Exactly solvable pieces for the mixed-spin (1/2, 3/2) Heisenberg model on the two-sublattice square lattice

Spins 1/2 (A sites) and 3/2 (B sites) sit on the infinite square lattice. Its 2D cell has two sites (A, B), and B(1,0) is B shifted by (1,0) cells. Each cell's four bonds are equivalent, with J = 1: A–B, A–B(1,0), A–B(0,1), A–B(1,1).
H = Σ J Sᵢ·Sⱼ counts each bond once, with ħ = 1. Bound the ground-state energy per site, e.

Decimal bounds are rounded outwards (lower ones down, upper ones up). Gaps and percentages come from the printed numbers.

Let c be the mean of ⟨S·S⟩ over the bonds. There are 2 bonds per site, so e = 2c. An operator inequality on a small piece, averaged over its symmetry copies, constrains c in any state. Minimizing e under such constraints gives a lower bound. A piece's sites are numbered as listed, and a sum of spins shares its letter with its quantum number.

Single bonds allow −5/4 ≤ c ≤ 3/4 for spins 1/2 and 3/2, so e ≥ −5/2, with the optimum c = −5/4.

Stars.
(a) On the four-arm star {A, B, B(1,0), B(0,1), B(1,1)}, K = S₂+S₃+S₄+S₅ and T = S₁+K give S₁·K = (1/2)T(T+1) − (1/2)K(K+1) − 3/8, with minimum −7/2 at (K, T) = (6, 11/2) (next −3 at (5, 9/2), then −5/2 at (4, 7/2)). Its four bonds give 4c ≥ −7/2, which the last optimum's −5 violates.
By (a), e = (1/2)(4c) ≥ −7/4, now at c = −7/8.

Complete multipartite pieces.
(b) On the square {A, A(1,0), B(1,0), B(1,1)} (opposite corners first), K = S₁+S₂, L = S₃+S₄ and T = K+L give K·L = (1/2)T(T+1) − (1/2)L(L+1) − (1/2)K(K+1), with minimum −4 at (K, L, T) = (1, 3, 2) (next −3 at (1, 2, 1)). Its four bonds give 4c ≥ −4, which the last optimum's −7/2 satisfies.
They gain nothing, as c = −7/8 still satisfies the one inequality kept for these pieces.

Trial states give upper bounds.
Put B down and A up in every cell. Then 4 of 4 bonds are antiparallel, so c = −3/4 and e ≤ −3/2 = −1.5.
On each antiparallel bond, with i up and j down, now apply exp(−2iθ SˣᵢSʸⱼ), and write s = sin θ, u = cos θ. These gates commute, and a partner of spin S shortens a site's mean spin by u^(2S). Summing 2S over a site's partners gives m = 12 (A) and 4 (B). With g = uᵐ⁻¹, a gated bond's ⟨S·S⟩ is multiplied by gᵢgⱼ + s(gᵢ + gⱼ):
  c = −(3/4)u¹⁴ − (3/4)su³ − (3/4)su¹¹
At s = 0.13, c ≈ −0.84946 and e ≤ −1.6989.

Each row keeps the pieces above it, except in the last column. Gaps run from the exact fractions above to the −1.6989 of the gated state, relative to its magnitude.
pieces added | inequalities kept for these pieces (the strongest for each left side) | e ≥ | gap | e ≥ from these and single bonds
single bonds | 2 | −2.5000 | 47% | −2.5000
stars | 1 | −1.7500 | 3.0% | −1.7500
complete multipartite pieces | 1 | −1.7500 | 3.0% | −2.0000
The last column also rests on:
  for complete multipartite pieces, e = (1/2)(4c) ≥ −2

So −1.7500 ≤ e ≤ −1.6989.